51 particles with the inverse-cube repulsion 1/r³ in a periodic 2D cell

51 identical classical particles lie in a periodic cell of area 51, which is a square. They and their images interact by v(r) = 1/r³. Enclose e₀, the least value of the energy per particle e.

Bounds, including those on the frustration, are rounded outwards (lower ones down, upper ones up). Gaps come from the printed bounds.

The edges are 7.141, 7.141, and the wave exp(2πik·x) with indices (n₁ n₂) has k² = q/51, where q = n₁² + n₂². Take Ewald's split v = s + w with s = ∫ exp(−τr²) τ^(1/2) dτ/Γ(3/2) over τ > π, and let a hat denote the Fourier transform. Then e = b + ½ Σ s(r) + ½ Σ m ŵ(k). The first sum is over a particle's partners and images, averaged over particles, and the second over k ≠ 0, with m = |Σ exp(2πik·x)|²/2601. The constant is b = [ŵ(0) − w(0)]/2 = 4.18879. Both sums are nonnegative, so e₀ ≥ 4.188.

A Bravais lattice fits if its reciprocal basis has integer indices with determinant ±51. The best found are:
basis | q | first three r (partners) | ½ Σ s | ½ Σ m ŵ | e, at most
(1 7) (7 −2) | 50, 53 | 0.99 (2), 1.019 (2), 1.321 (2) | 0.1966 | 0.1243 | 4.5097
(6 −3) (1 8) | 45, 65 | 0.939 (2), 1.129 (2), 1.205 (2) | 0.2120 | 0.1312 | 4.5320
(6 3) (5 −6) | 45, 61 | 0.939 (2), 1.094 (2), 1.268 (2) | 0.2168 | 0.1339 | 4.5395
(3 −6) (7 3) | 45, 58 | 0.939 (2), 1.066 (2), 1.379 (2) | 0.224 | 0.138 | 4.551
The best of 304 numerical descents is lower by 0.0385. A particle's nearest partners average 5.53 at 0.98–1.17, 0.16 at 1.20, 0.16 at 1.23, 0.078 at 1.36 and 0.078 at 1.38, and its verified energy gives e₀ ≤ 4.4712.

Following Delsarte and Yudin, move a function g(x) = Σ g_k cos(2πk·x)/51 from the first sum to the second. Both stay nonnegative if g lies below s summed over images and g_k ≥ −ŵ(k), and the bound rises by [g₀ − g(0)]/2. Linear programs find g, and Taylor bounds on boxes prove the inequality. Gaps are relative to the 0.282 between b and the upper bound. Unused waves have g_k = 0, so their ½ Σ m ŵ is dropped, which is listed for the best trial on the same scale. The relaxed (dual) optimum can give an unused wave an impossible m ≤ −0.002, and the first with k² < 5.5 is named.
q up to | waves | lower bound | gap | dropped | violated | seconds
17 | 56 | 4.211 | 92% | 39% | m(3 3) = −0.78 | 0.2
34 | 108 | 4.314 | 56% | 38% | m(6 0) = −0.0043 | 0.3
53 | 176 | 4.340 | 47% | 24% | m(8 3) = −0.034 | 0.3
113 | 356 | 4.4460 | 8.9% | under 0.1% | m(10 4) = −0.13 | 0.6
170 | 544 | 4.4499 | 7.6% | under 0.1% | m(12 6) = −0.014 | 1.3
257 | 804 | 4.4500 | 7.5% | under 0.1% | m(16 2) = −0.045 | 0.9
So 4.4500 ≤ e₀ ≤ 4.4712.

Some waves of the best certificate, with m averaged over those related by symmetry (uncertified; 0 means zero within the solvers' tolerance):
indices | number | q | k | ŵ | ŵ + g_k | m, relaxed | m, trial
(1 0) | 4 | 1 | 0.140 | 7.80 | 8.43 | 0 | 4×10⁻⁵
(1 1) | 4 | 2 | 0.198 | 6.27 | 6.83 | 0 | 4×10⁻⁵
(2 0) | 4 | 4 | 0.280 | 4.49 | 4.95 | 0 | 2×10⁻⁵
(5 2) | 8 | 29 | 0.754 | 0.357 | 0.269 | 0 | 0.00091
(6 2) | 8 | 40 | 0.886 | 0.145 | 0.0545 | 0 | 0.00071
(5 4) | 8 | 41 | 0.897 | 0.134 | 0.0434 | 0 | 0.0036
(6 3) | 8 | 45 | 0.939 | 0.0982 | 0.019 | 0 | 0.0034
(7 0) | 4 | 49 | 0.980 | 0.0721 | 0.0011 | 0 | 0.066
(5 5) | 4 | 50 | 0.990 | 0.0668 | 0.0021 | 0 | 0.094
(7 1) | 8 | 50 | 0.990 | 0.0668 | 0 | 0.0034 | 0.024
(6 4) | 8 | 52 | 1.010 | 0.0573 | 0 | 0.011 | 0.025
(7 2) | 8 | 53 | 1.019 | 0.0531 | 0 | 0.12 | 0.0076
(7 3) | 8 | 58 | 1.066 | 0.0364 | 0 | 0.25 | 0.24
(6 5) | 8 | 61 | 1.094 | 0.0291 | 0 | 0.21 | 0.12
(8 0) | 4 | 64 | 1.120 | 0.0233 | 0 | 0.19 | 0.0013
(7 4) | 8 | 65 | 1.129 | 0.0217 | 0.0026 | 0 | 0.037
(8 1) | 8 | 65 | 1.129 | 0.0217 | 0 | 0.077 | 0.13
(8 2) | 8 | 68 | 1.155 | 0.0174 | 0.0032 | 0 | 0.039
(6 6) | 4 | 72 | 1.188 | 0.0130 | 0.0070 | 0 | 0.0021
(8 3) | 8 | 73 | 1.196 | 0.0121 | 0.0087 | 0 | 0.0096
(7 5) | 8 | 74 | 1.205 | 0.0112 | 0.0091 | 0 | 3×10⁻⁵
Over all waves, and from unrounded values, the trial's ½ Σ (ŵ + g_k) m is 47% of the gap, with 5% from (5 2), and its pairs' s − g is the rest.

The infinite triangular crystal has e = 4.4464. This cell provably frustrates it, by between 0.0036 and 0.025 per particle.